Casimir inequalities for the spin-1 Heisenberg comb with two-spin teeth

Each cell n ∈ ℤ has spins aₙ, bₙ and cₙ of length 1 (ħ = 1), and

H = Σₙ [aₙ·aₙ₊₁ + aₙ·bₙ + bₙ·cₙ].

Bound the ground-state energy per cell, e, in exact rationals by adding angular momenta.

Bounds and percentage ranges are rounded outwards (lower ends down, upper ends up). The gap and percentages come from the printed bounds.

Averaged over n, let x = ⟨aₙ·aₙ₊₁⟩, y = ⟨aₙ·bₙ⟩ and z = ⟨bₙ·cₙ⟩, so that e = x + y + z. A block here is two groups of spins, with one coupling inside each and one between them. The pairs in a group of total length A add up to [A(A + 1) − Σs(s + 1)]/2, and groups of lengths A ≥ B have a scalar product in [−B(A + 1), AB]. A block's lowest level is a linear inequality on the means, and a linear program combines these.

Single bonds give x ≥ −2, y ≥ −2 and z ≥ −2, so e ≥ −2 − 2 − 2 = −6.

Blocks of three spins:
- a₂·(a₁ + a₃) ≥ −1×(2 + 1), so x ≥ −3/2 (the last optimum had −2).
- b₁·(a₁ + c₁) ≥ −1×(2 + 1), so y + z ≥ −3 (was −4).
Then e = x + (y + z) ≥ −3/2 − 3 = −9/2 = −4.5. An optimal point is x = −3/2, y = −1, z = −2. Such blocks of four, five or six gain nothing in x, y and z alone.

All two-group blocks of up to six among seven consecutive spins (ordered a₁, b₁, c₁, a₂, …), with 15 unknowns, stay at −9/2.

From above, take products of blocks in which two groups at full length are coupled to their least total spin. The projection theorem gives the moments, and a bond between blocks has their product. Periods of 1, 2 and 3 cells were searched.
- Single spins, repeated every two cells: point a₁, c₁, b₂ up and b₁, a₂, c₂ down. Then x = −1, y = −1 and z = −1, so e ≤ −3.
- Pairs: nothing lower was found.
- Up to five spins, repeated every two cells: couple a₁ + c₁ (spin 2) with b₁ to total spin 1, pointing up, so that, for example, ⟨a₁·b₁⟩ = −3/2, ⟨aᶻ₁⟩ = 3/4 and ⟨bᶻ₁⟩ = −1/2; likewise a₂ + c₂ with b₂, pointing down. Then x = −9/16, y = −3/2 and z = −3/2, so e ≤ −57/16 = −3.5625.

Numerically, locally translation-invariant density matrices on 7 spins certify e ≥ −4.173 (0.8 s for the best cluster tried), and a matrix-product state of bond dimension 32 certifies e ≤ −4.042 (1 s). The gap between the rational bounds −9/2 and −57/16 is 0.938, about 23% of |e| ≈ 4.042. By the numerical bounds, the rational lower bound's own error is 34 to 49% of that gap.

The matrix-product state has x = −1.188, y = −1.150 and z = −1.705 (uncertified). Its excess over −9/2, which includes its own error, is the sum of each inequality's slack times its multiplier:

inequality | slack | multiplier | product
x ≥ −3/2 | 0.312 | 1 | 0.312
y + z ≥ −3 | 0.145 | 1 | 0.145

These products, from the rounded means, add up to 0.457.

With coupling J on the z bonds, e = x + y + Jz. Other blocks then matter too:
- a₁·(b₁ + a₂) ≥ −1×(2 + 1), so x + y ≥ −3.
- a₂·(a₁ + b₂ + a₃) ≥ −1×(3 + 1), so 2x + y ≥ −4.

J | optimal x, y, z | e ≥
0 to 1/2 | −1, −2, −1 | −3 − J
1/2 to 4 | −3/2, −1, −2 | −5/2 − 2J